Delsarte–Yudin and Cohn–Woo three-point bounds for 39 particles on the sphere S⁷ with the softened repulsion 1/(r² + 0.5)

N = 39 classical particles lie on the unit sphere in ℝ⁸, and r is the chord between two. The energy E sums 1/(r² + 0.5) over all 741 pairs, and E₀ is its minimum.

Bounds are rounded outwards (lower ones down, upper ones up). The percentages that pairs and triples leave or close come from the printed bounds.

With t = x·y = 1 − r²/2, a pair has f(t) = 1/(2.5 − 2t). The zonal polynomials of S⁷ are P₁ = t, P₂ = (8t² − 1)/7, P₃ = (10t³ − 3t)/7, P₄ = (40t⁴ − 20t² + 1)/21, … By the addition theorem, each structure factor S_k = 1 + (2/39) Σ_pairs P_k(t) is a sum of squares. For h = Σ c_k P_k,
E = 760.5 c₀ − 19.5 h(1) + Σ_pairs (f − h) + 19.5 Σ_(k≥1) c_k S_k,
so E₀ ≥ 760.5 c₀ − 19.5 h(1) if h ≤ f and c₁, c₂, … ≥ 0.

Where should h touch f? The uniform moments are ⟨t^j⟩ = 0, 1/8, 0, 3/80, … If S₁ to S_m vanished, a particle's 38 partners would have Σ t^j = 39⟨t^j⟩ − 1 = −1, 31/8, −1, 37/80, … up to j = m. Rule m, the Gauss or Radau quadrature for these sums, puts w partners at each root t of a polynomial. As f's derivatives are nonnegative, its Hermite interpolant there is an h ≤ f. Each has c_k ≥ 0, and proves E₀ ≥ 19.5 Σ w f. The last column is the rule's own 1 + Σ w P_(m+1)(t), which no real configuration can make negative. All entries are calculated from the unrounded t and w.
m | polynomial | t (w) | f(t) | lower bound | S_(m+1)
1 | 38t + 1 | −1/38 (38) | 0.3918 | 290.2 | −4.4
2 | (t + 1)(296t − 23) | −1 (3.67), 0.078 (34.33) | 0.2222, 0.4265 | 301.43 | −3.8
3 | 240t² + 56t − 23 | −0.447 (13.81), 0.214 (24.19) | 0.2946, 0.4827 | 307.009 | 0.27
At m = 4 the rule needs w = −0.35 at t = −1. Rule 3 has S₅ = 2.0, S₆ = 1.4, S₇ = 0.35, S₈ = 0.85, S₉ = 1.3, and nothing negative up to k = 16, so by duality those degrees add nothing.

For an explicit h of degree 3, round the nodes to −0.45, −0.45, 0.2, 0.2 (doubled where h is tangent). Calculated unrounded and shown to 6 decimals, f's divided differences are
order 0: 0.294118, 0.294118, 0.47619, 0.47619
order 1: 0.17301, 0.280112, 0.453515
order 2: 0.164772, 0.266773
order 3: 0.156926
h = 0.294118 + 0.17301(t + 0.45) + 0.164772(t + 0.45)² + 0.156926(t + 0.45)²(t − 0.2)
= 0.398983 + 0.324836t + 0.27462t² + 0.156926t³
= 0.433311 + 0.371913 P₁ + 0.240292 P₂ + 0.109848 P₃.
Here f − h = (t + 0.45)²(t − 0.2)² f⁽⁴⁾(ξ)/24 ≥ 0, h(1) = 1.155364 and E₀ ≥ 307.00.

Could real particles follow rule 3? Call its shells A, B. The polynomials ℓ_a = Σ ℓ_ak P_k that are 1 on shell a and 0 on the others are 0.3237 − 1.5114 P₁, 0.6763 + 1.5114 P₁. Sums of their products would be uniform averages, so a pair in shell c, at t, would carry 39 Σ ℓ_ak ℓ_bk P_k(t)/n_k − ℓ_a(1)δ_bc − ℓ_b(1)δ_ac triangles with the other sides a and b, where n_k = 1, 8 counts harmonics. The table uses the unrounded t and ℓ.
ab on c | Gram determinant | count
AA on A | 0.22 | 1.478
AB on A | 0.639 | 11.333
BB on A | 0.667 | 12.856
AA on B | 0.639 | 6.471
AB on B | 0.667 | 7.34
BB on B | 0.882 | 15.849
The counts aren't all integers. About one particle, each of its B partners would see others at azimuthal cosines −0.517 (×7.34), 0.176 (×15.849), so (from the unrounded values) their structure factors on S⁶ would start 0, 0, 0.11, 0.8, 2.01, 1.02.

For three distinct particles x, y, z let u = x·y, v = x·z, p = y·z − uv and q = (1 − u²)(1 − v²). The zonal polynomials of the azimuths about x become Q₀ = 1, Q₁ = p, Q₂ = (7p² − q)/6, Q₃ = (3p³ − pq)/2, Q₄ = (33p⁴ − 18p²q + q²)/16, Q₅ = (143p⁵ − 110p³q + 15pq²)/48, … Averaged over triples, M_k[i, j] = 37⟨u^i v^j Q_k⟩ + ⟨u^(i+j) (1 − u²)^k⟩ is positive semidefinite, by the same addition theorem, and the Gram determinant requires q ≥ p². A semidefinite program adds this up to total degree D, and interval arithmetic verifies its bound.
D | moments | nearest shells t (w) with w > 0.06, uncertified | lower bound | seconds
6 | 22 | −0.45 (13.8), 0.21 (24.2) | no gain | 0.2
8 | 40 | −0.45 (13.8), 0.21 (24.2) | no gain | 0.2
10 | 66 | −0.45 (13.8), 0.21 (24.2) | no gain | 0.6
12 | 101 | −0.45 (13.8), 0.21 (24.2) | no gain | 1.5

The best of 1000 numerical descents has, numerically, 2 kinds of site (36 + 3). Its pairs lie at t = −0.605 (×18), −1/2 (×39), −0.446 (×144), −0.445 (×36), −0.099 (×72), 0.198 (×180), 0.222 (×72), 0.249 (×144), 0.302 (×36), where f = 0.2696, 0.2857, 0.2948, 0.2951, 0.3707, 0.4751, 0.4865, 0.4993, 0.5276 (at the unrounded t). Its verified energy gives 307.009 ≤ E₀ ≤ 307.200. Random positions average 326.50, so the correlation energy (the amount that the upper bound saves) is 19.30. Pairs alone leave 0.99% of the correlation energy. Triples close 0% of that at D = 6, 0% at D = 8, 0% at D = 10 and 0% at D = 12, leaving 0.99%.